The Neumann gap of a polyomino of 16 squares

· · A · · ·
B · C · · ·
D E F · · ·
G H I J · ·
K L M N O P

With ∂ψ/∂n = 0 on the boundary of these 16 unit squares, the continuum −∇² has λ₁ = 0. Bound λ₂. Does the Payne–Weinberger bound for convex regions survive?

Bounds are rounded outwards (lower ones down, upper ones up). Widths come from the printed bounds.

Let m be the mean of ψ on a square. Over adjacent pairs, Σ(m − m′)² ≤ ∫|∇ψ|², and the variance within the squares is at most ∫|∇ψ|²/π². Adding the variances between and within them gives 1/λ₂ ≤ 1/a + 1/π², where a is the gap of the squares' graph Laplacian.

Dropping DG, EH, KL, LM and MN leaves a tree. Join every pair of squares by its path. By Cauchy–Schwarz, 16/a is at most the largest total length of the paths through one link.

link | smaller side | sizes | each side's summed distances to it | total length
FI | ABCDEF | 6, 10 | 9, 19 | 6×10 + 10×9 + 6×19 = 264
IJ | JNOP | 4, 12 | 6, 24 | 4×12 + 12×6 + 4×24 = 216
HI | GHKL | 4, 12 | 4, 26 | 4×12 + 12×4 + 4×26 = 200
JN | NOP | 3, 13 | 3, 36 | 3×13 + 13×3 + 3×36 = 186
EF | BDE | 3, 13 | 3, 32 | 3×13 + 13×3 + 3×32 = 174
NO | OP | 2, 14 | 1, 49 | 2×14 + 14×1 + 2×49 = 140
DE | BD | 2, 14 | 1, 45 | 2×14 + 14×1 + 2×45 = 132
GH | GK | 2, 14 | 1, 39 | 2×14 + 14×1 + 2×39 = 120
CF | AC | 2, 14 | 1, 35 | 2×14 + 14×1 + 2×35 = 112
OP | P | 1, 15 | 0, 63 | 15 + 63 = 78
BD | B | 1, 15 | 0, 59 | 15 + 59 = 74
GK | K | 1, 15 | 0, 53 | 15 + 53 = 68
AC | A | 1, 15 | 0, 49 | 15 + 49 = 64
HL | L | 1, 15 | 0, 41 | 15 + 41 = 56
IM | M | 1, 15 | 0, 33 | 15 + 33 = 48

So a ≥ 2/33 and λ₂ ≥ 0.0602. The full Laplacian has the diagonal (1, 1, 2, 3, 3, 3, 3, 4, 4, 2, 2, 3, 3, 3, 2, 1). With 0.208 taken off it, the pivots are 0.792, 0.792, 0.529, 1.53, 2.14, 0.435, 1.72, 1.27, −4.70, 2.00, 1.65, 2.56, 2.79, 1.90, 1.27, 0.0028. Only I's is negative, so a > 0.208 and λ₂ ≥ 0.203. From above, try a bilinear ψ with these corner values:

  ·   · −12 −12   ·   ·   ·
 −8  −8 −11 −11   ·   ·   ·
 −8  −7  −6  −7   ·   ·   ·
 −6  −5  −3   1   6   ·   ·
 −4  −3   0   5  11  20  23
 −4  −3   1   6  14  20  23

Summed from A to P, ∫|∇ψ|² = (6 + 4 + 124 + 30 + 52 + 220 + 30 + 76 + 196 + 304 + 6 + 76 + 156 + 322 + 360 + 54)/6 = 336, ∫ψ² = (4764 + 2164 + 2818 + 1536 + 1018 + 610 + 744 + 310 + 118 + 1342 + 444 + 94 + 402 + 3076 + 9684 + 16668)/36 = 1272 and ∫ψ = 3/4. Without its mean, ψ gives λ₂ ≤ 0.265. On triangles of diameter h, Crouzeix–Raviart elements with Liu's correction, and conforming linear ones, give these lower and upper bounds:

h | edges | lower | upper | width/upper | time
1 | 108 | 0.222 | 0.263 | 16% | 7 ms
1/2 | 408 | 0.232 | 0.248 | 6.5% | 10 ms
1/4 | 1584 | 0.2369 | 0.2427 | 2.4% | 30 ms
1/8 | 6240 | 0.2385 | 0.2409 | 1.0% | 0.2 s (also bounding λ₃ to λ₆)

The farthest corners are 6 apart across and 4 in height. For a convex region, Payne and Weinberger would give λ₂ ≥ π²/52 ≥ 0.189. Here it happens to hold, since λ₂ ≥ 0.2385.